Temple's bound with a proved gap for an 11-site piece of the triangular lattice in the Hubbard model

The sites, with one orbital each, lie on a triangular grid:

     1
   2   3
 4   5   6   7   8
       9  10  11

The 19 nearest-neighbour bonds are 1–2–3, 4–5–6–7–8, 9–10–11, 1–3, 2–4, 2–5, 3–5, 3–6, 5–9, 6–9, 6–10, 7–10, 7–11 and 8–11. The Hamiltonian is H = −t Σ hᵢⱼ + U Σ nᵢ↑nᵢ↓, where hᵢⱼ = Σσ (c†ᵢσ cⱼσ + h.c.) hops along a bond. Here t = 1 and U = 3, so energies are in units of t.

With six electrons and total spin 1, this finite lattice model has 13,068 multiplets, with energies E₀ ≤ E₁ ≤ …. We bound E₀ from both sides, using only products of the Hamiltonian with vectors.

Bounds are rounded outwards: lower ones (including Temple's ρ) down, and upper ones (the mean energies) up. Differences and percentages come from the printed numbers.

Temple's inequality says that a state with mean energy m and variance σ² gives E₀ ≥ m − σ²/(ρ − m), provided that m < ρ ≤ E₁. It follows from ⟨(H − E₀)(H − ρ)⟩ ≥ 0. A Ritz value for E₁ is an upper bound, so it can't serve as ρ. But the repulsion is positive, so no level Eⱼ falls as U grows, and at U = 0 all are known. The one-electron levels are −3.8035, −2.7393, −1.3556, −0.6405, 0.1125, 0.4804, 0.8814, 1.4310, 1.5801, 2 and 2.0535. Listing their occupations from the lowest up, the free triplets begin:

level | occupations | energy
E₀ | 2211 | −15.0817
E₁ | 22101 | −14.3287
E₂ | 221001 | −13.9608
E₃ | 2121 | −13.6980
E₄ | 22011 | −13.6136
E₅ | 2210001 | −13.5598
E₆ | 220101 | −13.2457
E₇ | 22100001 | −13.0102
E₈ | 2112 | −12.9829
E₉ | 21201 | −12.9450
E₁₀ | 221000001 | −12.8611

The free E₁ gives ρ = −14.329, but at U = 3 the best trial state has m = −13.45420505, which is above it. So start from E₁₀ ≥ −12.862 and raise U in steps, with the start and the steps planned from the numerical low spectrum up to the final U. Eⱼ ≥ x means that at most j levels lie below x, so finding i of them in a window under x leaves at most j − i below the window, there and at all larger U. Residuals verify each value to 10⁻⁴ (0.7 s in all, without the planning).

U | known | eigenvalues found below that | conclusion
0.1 | E₁₀ ≥ −12.862 | −12.8697, −12.9019, −12.9382 | E₇ ≥ −12.939
0.45 | E₇ ≥ −12.939 | −12.9484 | E₆ ≥ −12.949
0.85 | E₆ ≥ −12.949 | −12.9760, −13.0375, −13.1561 | E₃ ≥ −13.157
1.25 | E₃ ≥ −13.157 | −13.1730 | E₂ ≥ −13.174
1.8 | E₂ ≥ −13.174 | −13.1826 | E₁ ≥ −13.183

So ρ = −13.183 is valid at U = 3, whereas such a chain from E₆ or E₇ is estimated to end near −13.46 or −13.27. The trial states are Lanczos vectors grown from the free ground triplet, which has Σ⟨nᵢ↑nᵢ↓⟩ = 0.0395 + 0.0849 + 0.0837 + 0.0494 + 0.0941 + 0.0754 + 0.0811 + 0.0327 + 0.0346 + 0.0639 + 0.0648 = 0.7041, and so m ≈ −15.0817 + 3×0.7041. The tridiagonal matrix begins with −12.97, −4.32, −0.69, −0.67, −2.14 on its diagonal and 1.99, 2.97, 5.82, 5.53 beside it. Lehmann's bound is Temple's for the vector of the same Krylov space that makes it highest. Widths are shares of the 0.486 that m gains in all.

Lanczos steps | m ≥ E₀ | σ² | ρ − m | Temple | width | Lehmann | width
0 | −12.968 | 3.95 | −0.215 | no bound | – | no bound | –
1 | −13.4038 | 0.403 | 0.2208 | −15.23 | 376% | −15.10 | 349%
2 | −13.437 | 0.0964 | 0.254 | −13.82 | 79% | −13.74 | 62%
3 | −13.447 | 0.0299 | 0.264 | −13.57 | 25% | −13.529 | 17%
4 | −13.451 | 0.0153 | 0.268 | −13.509 | 12% | −13.484 | 6.8%
6 | −13.4534 | 0.00304 | 0.2704 | −13.465 | 2.4% | −13.4593 | 1.2%
8 | −13.4540 | 0.000931 | 0.2710 | −13.4575 | 0.72% | −13.4556 | 0.33%
10 | −13.454167 | 0.000214 | 0.271167 | −13.45496 | 0.16% | −13.45454 | 0.077%
12 | −13.454198 | 0.000040 | 0.271198 | −13.45435 | 0.031% | −13.454277 | 0.016%
15 | −13.45420505 | 0.0000046 | 0.27120505 | −13.454223 | 0.0037% | −13.454214 | 0.0018%

Taking E₀ ≈ −13.45420505, after two steps the upper bound is off by 0.017 and Temple's by 0.37. The inequality allows the admixed states to sit at ρ, 0.271 above E₀, while their typical excitation energy σ²/(m − E₀) is 0.0964/0.017 ≈ 5.7. The numerical E₁ ≈ −12.615 in place of ρ would narrow Temple's last bracket by a factor of 3.09. Temple's last bound is −13.454223, and Lehmann's best gives −13.454214 ≤ E₀ ≤ −13.45420505. This triplet is nondegenerate, with the next at least 0.27120505 higher.